¹²⁴Sm in the d5/2–g7/2 shell model with a surface delta force, spin 3

¹²⁴Sm is modelled as twelve protons and twelve neutrons outside an inert ¹⁰⁰Sn core, in the finite basis of the orbits 1d5/2 and 0g7/2 at ε = 0 and 0.2 MeV. They interact only through the surface delta force −4πA δ(Ω₁₂), with all radial integrals set to 1 and A = 0.4 MeV for pairs of isospin 0 and 0.25 MeV for isospin 1. Bound E, the lowest of the 106 levels with spin I = 3.

Bounds are rounded outwards (lower ones down, upper ones up). Gaps come from the printed numbers.

Diagonal elements of the interaction V, in MeV:
d5/2–d5/2, J = 0…5: −0.75, −0.65, −0.17, −0.37, −0.07, −0.57
d5/2–g7/2, J = 1…6: −2.06, −0.75, −0.50, −0.51, −0.21, −0.65 (T = 0) and 0, −0.06, 0, −0.13, 0, −0.35 (T = 1)
g7/2–g7/2, J = 0…7: −1.00, −0.84, −0.24, −0.39, −0.12, −0.38, −0.06, −0.65
Between J = 0 pairs in d5/2, g7/2, V ≈ [−0.75, −0.87; −0.87, −1.00].

Average over all determinants of protons (d5/2)⁶ (g7/2)⁶, neutrons (d5/2)⁶ (g7/2)⁶. Pair counts times means of the unrounded V, isospin 0 then 1, are 21·(−0.5143) + 45·(−0.1500) for d5/2–d5/2, 36·(−0.6000) + 108·(−0.1250) for d5/2–g7/2 and 20.25·(−0.5333) + 45.75·(−0.1429) for g7/2–g7/2. With Σε = 2.4, this centroid, taken without regard to spin, is −67.59.

H is the sum over 276 pairs of V + (ε₁ + ε₂)/23, whose lowest eigenvalues, with their (J, T), are at least −2.791 (1, 0), −1.741 (0, 1), −0.741 (1, 0) and −0.738 (2, 0). So E ≥ 276·(−2.791) ≥ −770.32.

Minimizing ⟨H⟩ over two-body density matrices that obey necessary conditions gives a lower bound. Coupled to good angular momentum, the matrix has 43 entries, with ⟨I²⟩ = 12 (which fixes the spin only on average). D, Q and G require ⟨O†O⟩ ≥ 0 for O = aa, a†a† and a†a, and T1 and T2 require ⟨O†O + OO†⟩ ≥ 0 for a†a†a† and a†a†a, in blocks labelled by the rank and isospin of O. Where a row's optimum clearly violates a block not yet imposed, one is named.
conditions | blocks, largest size | E ≥ | gap | violated eigenvalue | time
D | 14, 3 | −495.26 | 17285% | G(0, 1): −21 | 20 ms
DQ | 28, 3 | −78.06 | 326% | G(0, 1): −0.30 | 30 ms
DG | 30, 4 | −74.42 | 178% | Q(1, 0): −0.18 | 50 ms
DQG | 44, 4 | −73.82 | 153% | T2(5/2, 1/2): −0.038 | 70 ms
+T1 | 63, 17 | −73.82 | 153% | T2(5/2, 1/2): −0.038 | 0.2 s
+T2 | 84, 49 | −73.21 | 128% | – | 0.7 s
From above, diagonalization (622 states, 1 s) gives −70.05. So −73.21 ≤ E ≤ −70.05 MeV, with the lower bound from the +T2 row, whose own certificate isn't printed. Gaps to that upper bound are shares of 2.46 MeV, the trial state's gain below the centroid.

In the trial state, the DQG certificate's squares make up its gap of 3.77 MeV (G 57%, Q 43%). Of its 16 G blocks, these matter most. Listed, from unrounded values, are the lowest eigenvalue at the DQ optimum, the MeV lost if the block is dropped, its squares' value in the trial state, and the main transitions in its leading square.
block | eigenvalue | loss | value | transitions
(0, 1) | −0.30 | 0.30 | 0.81 | 58% g7/2→g7/2, 42% d5/2→d5/2
(5, 0) | −0.15 | 0.13 | 0.49 | 34% g7/2→d5/2, 27% d5/2→g7/2, 26% g7/2→g7/2
(6, 1) | −0.15 | 0.11 | 0.32 | 50% g7/2→d5/2, 36% d5/2→g7/2, 14% g7/2→g7/2
(4, 1) | −0.15 | 0.051 | 0.15 | 35% g7/2→g7/2, 24% d5/2→d5/2, 23% g7/2→d5/2
(1, 0) | −0.08 | 0.045 | 0.10 | 39% g7/2→d5/2, 29% d5/2→g7/2, 17% d5/2→d5/2

The orbits' occupations (uncertified), and the number of pairs in the fullest J = 0 isotriplet:
optimum | d5/2 | g7/2 | pairs
DQ | 10.83 | 13.17 | 2.41
DQG | 10.37 | 13.63 | 2.51
+T1 | 10.37 | 13.63 | 2.51
+T2 | 10.42 | 13.58 | 2.77
diagonalization | 10.69 | 13.31 | 2.47

With ⟨H⟩ ≤ −70.05 added, the last rung proves that the lowest state has, on average, 8.33 to 12.00 nucleons in d5/2 and 12.00 to 15.67 in g7/2.